Proving the ground-state spin of a seven-site cluster with 12 bonds as a hopping varies

The seven sites have one orbital each, and the 12 bonds are 1–2–…–7, 1–3, 1–5, 2–5, 3–5, 3–6 and 3–7. The Hamiltonian is H = −t Σ hᵢⱼ + U Σ nᵢ↑nᵢ↓, where hᵢⱼ = Σσ (c†ᵢσ cⱼσ + h.c.) hops along a bond. Here t = 1 and U = 8, so energies are in units of t.

Let H(λ) be this Hamiltonian with the hopping on 6–7 multiplied by λ. E(S) is the finite model's lowest energy with eight electrons and total spin S. Which spin is lowest at each point of 0.8 ≤ λ ≤ 2?

Lower bounds are rounded down, intervals where the spin is proved are rounded inwards, and those that contain a crossing outwards. Percentages come from the printed intervals.

Values on a grid prove nothing in between, but each E is a minimum of functions linear in λ, and so is concave. It therefore lies above the chord through any two lower bounds, between their points, and below the straight line ⟨H(λ)⟩ of any one trial state, whose slope is that state's hopping energy on the scaled bonds per unit λ. The lower bounds below come from verified Cholesky factorizations (the numbers of multiplets are 490 for S = 0 and 588 for S = 1; 1 s in all), and the lines from the lowest state at each point, rounded upwards.

λ | E(0) ≥ | line above E(0) | E(1) ≥ | line above E(1) | other spins ≥
0.8 | 3.3742 | 3.5542 − 0.2248λ | 3.4826 | 3.7119 − 0.2865λ | 3.8033
1.2 | 3.2408 | 3.8148 − 0.4782λ | 3.2487 | 4.301 − 0.8767λ | 3.5430
1.22 | 3.2311 | 3.838 − 0.4974λ | 3.2310 | 4.3236 − 0.8954λ | 3.5247
1.5 | 3.0486 | 4.272 − 0.8154λ | 2.9496 | 4.6015 − 1.1012λ | 3.2407
2 | 2.5180 | 5.0258 − 1.2538λ | 2.3336 | 5.0224 − 1.3443λ | 2.6298

The lines above E(1) from λ = 1.5 and 2 meet at λ ≈ 1.731386, at a height of 2.6949. The nearest rival chord, under E(0), is at 2.8031 there and clears both ends too, so S = 1 on that whole interval. Between λ = 1.5 and 1.22, the chord under E(0) minus the line 4.6015 − 1.1012λ above E(1) goes from 0.0989 to −0.026936, which gives S = 1 from 1.5 down to 1.280. The points were chosen one at a time, each near the middle of a long stretch that was still open. Using every interval's chords and the lines from its two ends, they decide this much:

point added | proved | share of the range left open
0.8 and 2 | S = 0 on (0.8, 0.94); S = 1 on (1.71, 2) | 64%
1.5 | S = 0 on (0.8, 1); S = 1 on (1.35, 2) | 29%
1.2 | S = 0 on (0.8, 1.214); S = 1 on (1.235, 2) | 1.8%
1.22 | S = 0 on (0.8, 1.2195); S = 1 on (1.2205, 2) | 0.083%

The singlet and the triplet cross somewhere in 1.2195 ≤ λ ≤ 1.2205. At λ = 1.22 their lines' slopes are −0.4974 and −0.8954, so raising λ favours the triplet.